Ground-state phase diagram of the Ising model on the fcc lattice

The infinite fcc lattice consists of the integer points (x, y, z) with x + y + z even, with metric R² = x² + y² + z². Each site has a spin σ = ±1, and H = Σ J σᵢσⱼ − Σ h σᵢ, counting each pair once, with couplings labelled by symmetry class.

class | R² | example | pairs per site
1 | 2 | (0,0,0) to (1,1,0) | 6
2 | 4 | (0,0,0) to (2,0,0) | 3

Bound the ground-state energy per site, E₀, for all real J₁, J₂ and h.

With spatial averages M = ⟨σ⟩ and C = ⟨σᵢσⱼ⟩, the energy per site is E = −hM + 6J₁C₁ + 3J₂C₂. An inequality that holds in every state of a small cluster can be averaged over all the cluster's symmetry images. That makes it a linear constraint on these moments in any configuration, periodic or not. Below, a, b, c, … are the values on a cluster's sites, in order, and brackets give the classes of their pairs. A star marks the image under reversal of all spins.

On the pair a (0,0,0), b (2,0,0) [in class 2], L₁ = ⟨(1−a)(1−b)⟩ = 1 − 2M + C₂ ≥ 0.
On (0,0,0), (1,1,0) [in class 1], L₂ = ⟨(1−a)(1−b)⟩ = 1 − 2M + C₁ ≥ 0.
On the right triangle a (0,0,0), b (2,0,0), c (1,1,0) [ac, bc in class 1; ab in 2], ⟨(a+b−c)²⟩ = 3 − 4C₁ + 2C₂ ≥ 1, as the sum is odd, so L₃ = 1 − 2C₁ + C₂ ≥ 0.
On the regular tetrahedron a (0,0,0), b (1,1,0), c (1,0,1), d (0,1,1) [all pairs in class 1], ⟨(a+b+c+d−1)²⟩ = 5 − 8M + 12C₁ ≥ 1, so L₄ = 1 − 2M + 3C₁ ≥ 0.
On the regular octahedron a (1,0,−1), b (1,−1,0), c (0,0,0), d (2,0,0), e (1,1,0), f (1,0,1) [ab, ac, ad, ae, bc, bd, bf, ce, cf, de, df, ef in 1; af, be, cd in 2], ⟨(a+b+c+d+e+f−1)²⟩ = 7 − 12M + 24C₁ + 6C₂ ≥ 1, so L₅ = 1 − 2M + 4C₁ + C₂ ≥ 0.
On the sites of L₅, ⟨(a+b+c+d+e+f−3)²⟩ = 15 − 36M + 24C₁ + 6C₂ ≥ 1, so L₆ = 7 − 18M + 12C₁ + 3C₂ ≥ 0.

These and their starred images, with the obvious 1 − C₂ ≥ 0, enclose a polytope with 15 vertices, listed here up to reversal. As E is linear, its least value at a vertex bounds E₀ from below.

vertex | k with Lₖ = 0 | M | C₁ | C₂ | E
I | 1, 2, 3 | 1 | 1 | 1 | 6J₁ + 3J₂ − h
II | 1, 1*, 3, 5, 5* | 0 | 0 | −1 | −3J₂
III | 4, 4* | 0 | −1/3 | 1 | 3J₂ − 2J₁
IV | 4, 5, 6 | 1/3 | −1/9 | 1/9 | (J₂ − 2J₁ − h)/3
V | 2, 4 | 1/2 | 0 | 1 | (6J₂ − h)/2
VI | 2, 4, 6 | 1/2 | 0 | 2/3 | (4J₂ − h)/2
VII | 4, 4*, 5, 5* | 0 | −1/3 | 1/3 | J₂ − 2J₁
VIII | 1, 2, 6 | 2/3 | 1/3 | 1/3 | (6J₁ + 3J₂ − 2h)/3
IX | 1, 5, 6 | 1/3 | 0 | −1/3 | (−3J₂ − h)/3

Periodic structures realize these:
I: σ = +1 everywhere.
II: σ = −1 only where x + y − z ≡ 0 mod 4 (2-site cell, L1₁ order).
III: σ = −1 only where y ≡ 0 mod 2 (2-site cell, L1₀ order).
IV: σ = −1 only where x − z ≡ 0 mod 3 (3-site cell).
V: σ = −1 only at (0,0,0), with periods (2,0,0), (0,2,0), (0,0,2) (4-site cell, L1₂ order).
VI: σ = −1 only where 2x + z ≡ 0 mod 4 (4-site cell, D0₂₂ order).
VII: σ = −1 only where 2x + z ≡ 0, 1 mod 4 (4-site cell, chalcopyrite-like order).
VIII: σ = −1 only where 3x + 5y − z ≡ 0 mod 12 (6-site cell).
IX: σ = −1 only where 3x + 5y − z ≡ 0, 4 mod 12 (6-site cell).

As all 15 are realized, the bound is always exact. A realized vertex is a ground state wherever no adjacent vertex (in brackets) is lower, for example:
III: 4J₁ ≥ h (V), 4J₁ + h ≥ 0 (V*), J₂ ≤ 0 (VII).
IV: 4J₁ + 10J₂ ≥ h (VI), 2J₂ + h ≥ 4J₁ (VII), J₁ ≥ 2J₂ (IX).
V: 12J₁ ≥ h (I), h ≥ 4J₁ (III), J₂ ≤ 0 (VI).
VI: h ≥ 4J₁ + 10J₂ (IV), J₂ ≥ 0 (V), 12J₁ ≥ 6J₂ + h (VIII).
VII: J₁ ≥ 2J₂ (II), J₂ ≥ 0 (III), 4J₁ ≥ 2J₂ + h (IV), 4J₁ + h ≥ 2J₂ (IV*).
VIII: 12J₁ + 6J₂ ≥ h (I), 6J₂ + h ≥ 12J₁ (VI), h ≥ 6J₁ + 6J₂ (IX).
IX: h ≥ 6J₂ (II), 2J₂ ≥ J₁ (IV), 6J₁ + 6J₂ ≥ h (VIII).

The last table starts from the box in which each moment has its own range, and admits the Lₖ by cluster size. It counts the region's vertices and those that a structure realizes. The searches whose results were kept took 0.01 s, with candidate clusters and inequalities already listed.

inequalities | vertices | realized | relative volume
none | 8 | 2 | 5.91
up to 2 sites | 5 | 2 | 1.97
up to 3 sites | 5 | 3 | 1.48
up to 4 sites | 9 | 6 | 1.07
up to 6 sites | 15 | 15 | 1.00